Ground-space overlaps and the gap of a 4-state chain with a matrix-product ground state

On an infinite chain with the states |0⟩, |1⟩, |2⟩, |3⟩, Ω has amplitudes ⋯A(s₁)A(s₂)⋯, where
A(0) = [[0,0], [1,−1]]
A(1) = [[1,−1], [0,−1]]
A(2) = [[1,1], [0,1]]
A(3) = [[1,−1], [0,0]]
In H = Σhᵢ, each h projects 2 adjacent sites on the kernel of their density matrix in Ω. Bound the bulk gap Δ.

All bounds are rounded outwards (lower ones down, upper ones up). Percentages come from the printed bounds.

The entries of A(s₁)A(s₂) give the 2-site states that occur in Ω:
(1,1): −|10⟩ + |11⟩ + |12⟩ + |13⟩ + |20⟩ + |21⟩ + |22⟩ + |23⟩ − |30⟩ + |31⟩ + |32⟩ + |33⟩
(1,2): |10⟩ − |13⟩ − |20⟩ − 2|21⟩ + 2|22⟩ − |23⟩ + |30⟩ − |33⟩
(2,1): −|00⟩ + |01⟩ + |02⟩ + |03⟩ − |10⟩ + |20⟩
(2,2): |00⟩ − |03⟩ + |10⟩ + |11⟩ − |12⟩ − |20⟩ − |21⟩ + |22⟩
They span 4 of 16 dimensions. Products of length 1 span all 2×2 matrices and 2 sites have exactly 4 zero-energy states. So on any longer stretch those differ only by their end indices, and Ω is the infinite chain's only one.

Lower bounds. Let εₘ be the least nonzero level of m consecutive terms with open ends. Terms more than 1 apart commute, so their products are ≥ 0, and ‖h‖ ≤ 1. Squaring the block and adding its translates, as Knabe did, then gives Δ ≥ (mεₘ − 1)/(m − 1). Gosset and Mozgunov's weights j(m + 1 − j) on the terms give (25/21)(ε₄ − 1/5) at m = 4. A semidefinite program also finds a γ for which H² − γH splits into positive m-term pieces and positive distant products, so Δ ≥ γ.
m | largest matrix | εₘ ≥ | Knabe | Gosset–Mozgunov | unknowns in the program | γ | seconds
2 | 64 | 0.4468 | none | none | 78 | 0.212 | 0.07
3 | 256 | 0.3403 | 0.0104 | 0.0559 | 1830 | 0.271 | 5
4 | 1024 | 0.3085 | 0.078 | 0.129 | – | not run | 1

The transfer map E(X) = ΣA(s)XA(s)ᵀ is [[3,−1,−1,3], [0,0,0,2], [0,0,0,2], [1,−1,−1,3]] on X₁₁,X₁₂,X₂₁,X₂₂. From x(x − 4)(x² − 2x + 2) = 0 its top eigenvalue is λ = 4, with left eigenvector L = [[2,−1], [−1,2]] and right R = [[4,1], [1,2]]. The next in modulus is 1.414e^(±0.25πi), so the correlation length is 0.962.

Inner products of n-site ground states are entries of Eⁿ:
E²: [[12,−6,−6,14], [2,−2,−2,6], [2,−2,−2,6], [6,−4,−4,8]]
E³: [[50,−26,−26,54], [12,−8,−8,16], [12,−8,−8,16], [26,−14,−14,26]]
E⁴: [[204,−104,−104,208], [52,−28,−28,52], [52,−28,−28,52], [104,−52,−52,100]]
E⁵: [[820,−412,−412,820], [208,−104,−104,200], [208,−104,−104,200], [412,−204,−204,404]]
They fix δ = ‖G_XY G_YZ − G_XYZ‖, where G projects on the zero-energy states of adjacent stretches X, Y, Z. Following Fannes, Nachtergaele and Werner, cover the chain by blocks XY of m terms, s = |X| = |Z| sites apart. Each is at least εₘ(1 − G), and those projectors add up to an operator with gap at least 1 − 2δ. Averaging over the s placements gives Δ ≥ (s/m)εₘ(1 − 2δ):
2+1+2 sites: δ ≤ 0.555, no bound
2+2+2 sites: δ ≤ 0.228, Δ ≥ (2/3)·0.3403·0.544 ≥ 0.123
3+2+3 sites: δ ≤ 0.224, Δ ≥ (3/4)·0.3085·0.552 ≥ 0.127
Nachtergaele's martingale method instead sorts an excitation by the leftmost site Z at which it leaves the ground space. If YZ has n sites and m terms, X is infinite and δ√n < 1, then Δ ≥ εₘ(1 − δ√n)²/m:
∞+2+1 sites: δ ≤ 0.237, δ√3 ≤ 0.411, Δ ≥ 0.4468·0.589²/2 ≥ 0.0775
∞+3+1 sites: δ ≤ 0.072, δ√4 ≤ 0.144, Δ ≥ 0.3403·0.856²/3 ≥ 0.0831
∞+4+1 sites: δ ≤ 0.0172, δ√5 ≤ 0.039, Δ ≥ 0.3085·0.961²/4 ≥ 0.0712

One site has density matrix [[8,−2,−4,−4], [−2,10,4,7], [−4,4,14,5], [−4,7,5,8]]/40. A single mode Σₓe^(ikx)(Oₓ − ⟨O⟩)Ω is orthogonal to Ω, so Δ is at most its energy f/S, where f and S are the Fourier sums over all x of ⟨O₀†HOₓ⟩ and of the connected Cₓ = ⟨O₀†Oₓ⟩. The 9 best distinct bounds from the |s⟩⟨t|, with k the best multiple of π/2 or π/3 for each O:
O | ⟨O⟩ | C₀, C₁, C₂ | f | k | S | Δ ≤
|0⟩⟨0| | 1/5 | 4/25, 1/100, −3/200 | 289/1630 − (121/6520) cos k | π/3 | 38/185 | 0.818
|0⟩⟨1| | −1/20 | 99/400, −17/800, −1/400 | 877/2608 − 0.0614 cos k | π/3 | 689/2960 | 1.32
|0⟩⟨3| | −1/10 | 19/100, 3/200, 1/400 | 797/3260 + (9/1630) cos k | 0 | 111/500 | 125/111
|1⟩⟨0| | −1/20 | 79/400, −17/800, −1/400 | 0.2637 − (63/1304) cos k | π/2 | 0.2013 | 1.31
|1⟩⟨2| | 1/10 | 17/50, 11/400, 1/400 | 0.454 − 0.00821 cos k | 0 | 387/1000 | 1.16
|2⟩⟨1| | 1/10 | 6/25, 11/400, 1/400 | 0.266 − (41/13040) cos k | 0 | 287/1000 | 0.916
|2⟩⟨2| | 7/20 | 91/400, 1/25, −1/100 | 0.2536 + 0.01833 cos k | π/3 | 891/2960 | 0.873
|2⟩⟨3| | 1/8 | 59/320, 7/320, 1/640 | 295/1304 + (57/6520) cos k | 0 | 73/320 | 1.04
|3⟩⟨3| | 1/5 | 4/25, 1/100, 1/100 | 409/1630 − (87/6520) cos k | 0 | 26/125 | 1.15
Optimizing a plane wave of one tensor that replaces the A's on 1, 2, 3, 4 sites (12, 48, 192, 768 parameters, 5 s) gives Δ ≤ 0.288, 0.284, 0.284, 0.284 at k = 5π/24.

So 0.271 ≤ Δ ≤ 0.284, a width of 4.6% of the upper bound. Overlapping blocks reach 45% of the upper bound, and the martingale method 29%.